Critical couplings of the tail 1/r⁷ + 4/r¹⁴ outside a hard core in two dimensions, from Birman–Schwinger traces

In the continuum in two dimensions, H = −∇² − g v(r) (ħ = 1, mass ½), with v(r) = 1/r⁷ + 4/r¹⁴ outside a hard core at r = 1, where the wavefunction vanishes. Bound states with |m| = 1 appear at couplings g₁ < g₂ < …. Bound the first two from the sums Tₙ = Σⱼ gⱼ⁻ⁿ, then repeat for |m| = 2 and for |m| = 3.

Bounds are rounded outwards (lower ones down, upper ones up). Percentages come from the printed numbers.

At zero energy the decaying radial function is f/r, with f″ − f′/r = −g v f and f(∞) = 1. It fits the core when the Jost function D(g) = f(1) vanishes. In f = Σ(−g)ⁿfₙ, with f₀ = 1, the step from v fₙ to fₙ₊₁ turns r^(−p) into r^(2−p)/((p − 2)p). With D = Σ(−g)ⁿdₙ:

v f₀ = 1/r⁷ + 4/r¹⁴
f₁ = 1/(35r⁵) + 1/(42r¹²)
d₁ = 1/35 + 1/42 = 11/210 ≈ 0.05238095
v f₁ = 1/(35r¹²) + 29/(210r¹⁹) + 2/(21r²⁶)
f₂ = 1/(4200r¹⁰) + 29/(67830r¹⁷) + 1/(6552r²⁴)
d₂ = 1/4200 + 29/67830 + 1/6552 = 10823/13226850 ≈ 0.0008182598
d₃ ≈ 6.065526×10⁻⁶, d₄ ≈ 2.616154×10⁻⁸, d₅ ≈ 7.371573×10⁻¹¹, d₆ ≈ 1.462403×10⁻¹³

Decimals are shown rounded, and later steps use unrounded values. D is the determinant Π(1 − g/gⱼ) of a positive kernel, so T₁ = d₁, T₂ = d₁T₁ − 2d₂, and so on by Newton's identities:

T₂ = 121/44100 − 10823/6613425 = 13669/12345060 ≈ 0.001107245
T₃ = 150359/2592462600 − 119053/2777638500 + 285614179/15696038358000 ≈ 0.00003333387
T₄ ≈ 1.746060×10⁻⁶ − 9.060137×10⁻⁷ + 3.177180×10⁻⁷ − 1.046462×10⁻⁷ ≈ 1.053118×10⁻⁶
T₅ ≈ 3.360179×10⁻⁸, T₆ ≈ 1.074574×10⁻⁹

Positivity means Tₙ^(−1/n) < g₁ < Tₙ₋₁/Tₙ. By Bonferroni's inequalities, the first zero of D cut off at order n is a lower bound for odd n and an upper one for even n. A validated node count gives 31.247198 < g₁ < 31.247199, and brackets give each printed bound's relative error, from the middle of that interval.

n | Tₙ^(−1/n) | Tₙ₋₁/Tₙ | zero at order n
1 | 19.0 (39%) | none | 19.0 (39%)
2 | 30.0 (4.0%) | 47.4 (52%) | none
3 | 31.07 (0.57%) | 33.3 (6.6%) | 30.0 (4.0%)
4 | 31.216 (0.10%) | 31.66 (1.3%) | 31.38 (0.43%)
5 | 31.2411 (0.020%) | 31.342 (0.30%) | 31.2391 (0.026%)
6 | 31.2459 (0.0042%) | 31.270 (0.073%) | 31.24758 (0.0012%)

Four traces also define a 2×2 Ritz problem, (T₁ − gT₂)(T₃ − gT₄) = (T₂ − gT₃)², or g² − 332.4319g + 9470.919 = 0. Its roots G₁ ≈ 31.469 and G₂ ≈ 300.96 give g₁ ≤ 31.47, 1.9 times closer than T₃/T₄, and g₂ ≤ 301. Taking G₂⁻⁴ ≈ 1.22×10⁻¹⁰ out of T₄ raises that trace's bound from 31.21625 to g₁ ≥ 31.21715, which removes 2.9% of its error. Taking G₁⁻² ≈ 0.0010098 out of T₂ gives g₂ ≥ 101, which is 20% below the node count's g₂ ≈ 125.80.

For |m| = 2, the divisor is (p − 2)(p + 2):
v f₀ = 1/r⁷ + 4/r¹⁴
f₁ = 1/(45r⁵) + 1/(48r¹²)
d₁ = 1/45 + 1/48 = 31/720 ≈ 0.04305556
v f₁ = 1/(45r¹²) + 79/(720r¹⁹) + 1/(12r²⁶)
f₂ = 1/(6300r¹⁰) + 79/(257040r¹⁷) + 1/(8064r²⁴)
d₂ = 1/6300 + 79/257040 + 1/8064 = 6067/10281600 ≈ 0.0005900833
d₃ ≈ 3.962931×10⁻⁶, d₄ ≈ 1.578945×10⁻⁸
T₂ = 961/518400 − 6067/5140800 = 8311/12337920 ≈ 0.0006736144
T₃ = 257641/8883302400 − 188077/7402752000 + 128417699/10801574784000 ≈ 0.00001548527
T₄ ≈ 6.667270×10⁻⁷ − 3.974886×10⁻⁷ + 1.706262×10⁻⁷ − 6.315781×10⁻⁸ ≈ 3.767068×10⁻⁷
Then g² − 414.5848g + 15254.15 = 0, so 40.365 ≤ g₁ ≤ 40.82 and, from T₂, 116 ≤ g₂ ≤ 374.

For |m| = 3, the divisor is (p − 2)(p + 4):
v f₀ = 1/r⁷ + 4/r¹⁴
f₁ = 1/(55r⁵) + 1/(54r¹²)
d₁ = 1/55 + 1/54 = 109/2970 ≈ 0.03670034
v f₁ = 1/(55r¹²) + 271/(2970r¹⁹) + 2/(27r²⁶)
f₂ = 1/(8800r¹⁰) + 271/(1161270r¹⁷) + 1/(9720r²⁴)
d₂ = 1/8800 + 271/1161270 + 1/9720 = 376153/836114400 ≈ 0.0004498822
d₃ ≈ 2.770686×10⁻⁶, d₄ ≈ 1.028258×10⁻⁸
T₂ = 11881/8820900 − 376153/418057200 ≈ 0.0004471503
T₃ ≈ 0.000016410566 − 0.000016510829 + 8.312057×10⁻⁶ ≈ 8.211794×10⁻⁶
T₄ ≈ 3.013756×10⁻⁷ − 2.011650×10⁻⁷ + 1.016851×10⁻⁷ − 4.113032×10⁻⁸ ≈ 1.607654×10⁻⁷
Then g² − 500.4198g + 22779.74 = 0, so 49.942 ≤ g₁ ≤ 50.65 and, from T₂, 132 ≤ g₂ ≤ 450.

In these two cases node counts give g₁ ≈ 40.423 and 50.038, and g₂ ≈ 148.32 and 170.74, so g₂/g₁ goes from 4.03 to 3.67 and 3.41. Bargmann's 1/T₁ now falls short of g₁ by 43% and 46%, and T₂^(−1/2) by 4.7% and 5.5%. Since 50.65 < 101, the first |m| = 3 level binds before the second |m| = 1 level.